Inner projections for two particles on a sphere around a magnetic monopole, with softened dipolar repulsion

Two charged particles on a sphere that is pierced evenly by four flux quanta have H = ½(π₁² + π₂²) + V, with V = 80/(1 + r³) along the chord r, for unit radius. The π are kinetic momenta, every Landau level is kept, and there is no Zeeman term. E is the lowest level with total angular momentum 0, whose states are spatially symmetric.

Bounds are rounded outwards (lower ones down, upper ones up). Gaps come from the printed numbers.

Write the state as f(r) times the free state in the lowest Landau level. On f, H = 2 + K + V, and means ⟨…⟩ have the weight r⁹ on [0, 2]. Here Krᵏ = ¼k(k + 10) rᵏ − k(k + 8) rᵏ⁻², so Kr² = −20 + 6r² and Kr³ = −33r + (39/4)r³. Its levels are 0, 6, 14, 24, … ⟨Krᵏ⟩ = 0 and ⟨r⟩ = 20/11 give ⟨r²⟩ = 10/3, ⟨r³⟩ = 80/13, ⟨r⁴⟩ = 80/7, ⟨r⁵⟩ = 64/3, ⟨r⁶⟩ = 40, ⟨r⁷⟩ = 1280/17, ⟨r⁸⟩ = 1280/9 and ⟨r⁹⟩ = 5120/19.

Schwarz's inequality gives V ≥ |g⟩⟨g|/⟨g²/V⟩ for any g. Choosing g = (K − ε)f makes this weaker repulsion solvable: it lifts as many of K's levels above ε as the quadratic form G = ⟨fg⟩ + ⟨g²/V⟩ has negative directions. Try f = 1, with Kf = 0 and 1/V = (1 + r³)/80:
⟨(1 + r³)f²⟩ = ⟨1 + r³⟩ = 1 + 80/13 = 93/13.
So G = (93/1040)ε² − ε, negative from 0 to 11.183. K's next level is 6, so this proves only E − 2 ≥ 6.

At ε = 10.889, two levels must be lifted:
f = 1 − 0.118r² − 0.0892r³
g = −8.529 + 2.9436r + 0.576902r² + 0.1015988r³
⟨fg⟩ ≈ −0.2246
⟨g²/V⟩ ≈ 0.07641;
f = 1 − 2.32r² + 1.87r³
g = 35.511 − 61.71r + 11.34248r² − 2.12993r³
⟨fg⟩ ≈ ⟨35.511 − 61.71r − 71.04304r² + 207.44284r³ − 141.71225r⁴ + 26.151875r⁵ − 3.9829691r⁶⟩ ≈ −257.9085
⟨g²/V⟩ ≈ ⟨15.762889 − 54.784595r + 57.671121r² − 3.6266206r³ − 49.890498r⁴ + 57.067154r⁵ − 19.332802r⁶ + 4.8940977r⁷ − 0.60396721r⁸ + 0.056707523r⁹⟩ ≈ 257.8978.
G ≈ [[−0.14819, 0.000667], [0.000667, −0.0107]] is negative definite, so E − 2 ≥ 10.889. Bazley's projection on 1, 2, 4 and 8 of K's eigenfunctions gives 6.000, 10.8845, 10.88950501 and 10.889505725.

Building f from the first n of 1, r², r³, …, with Rayleigh–Ritz in the same, encloses E − 2. Gaps are relative to V's shift of this level, about 10.9.
n | lower | upper | gap | time
2 | 10.884 | 10.919 | 0.32% | 10 ms
3 | 10.88943 | 10.88964 | 0.0019% | 10 ms
4 | 10.8895040 | 10.8895073 | 3.0×10⁻⁵% | 10 ms
6 | 10.8895057212 | 10.8895057274 | 5.7×10⁻⁸% | 20 ms
So, with Bazley's lower bound, 12.889505725 ≤ E ≤ 12.8895057274.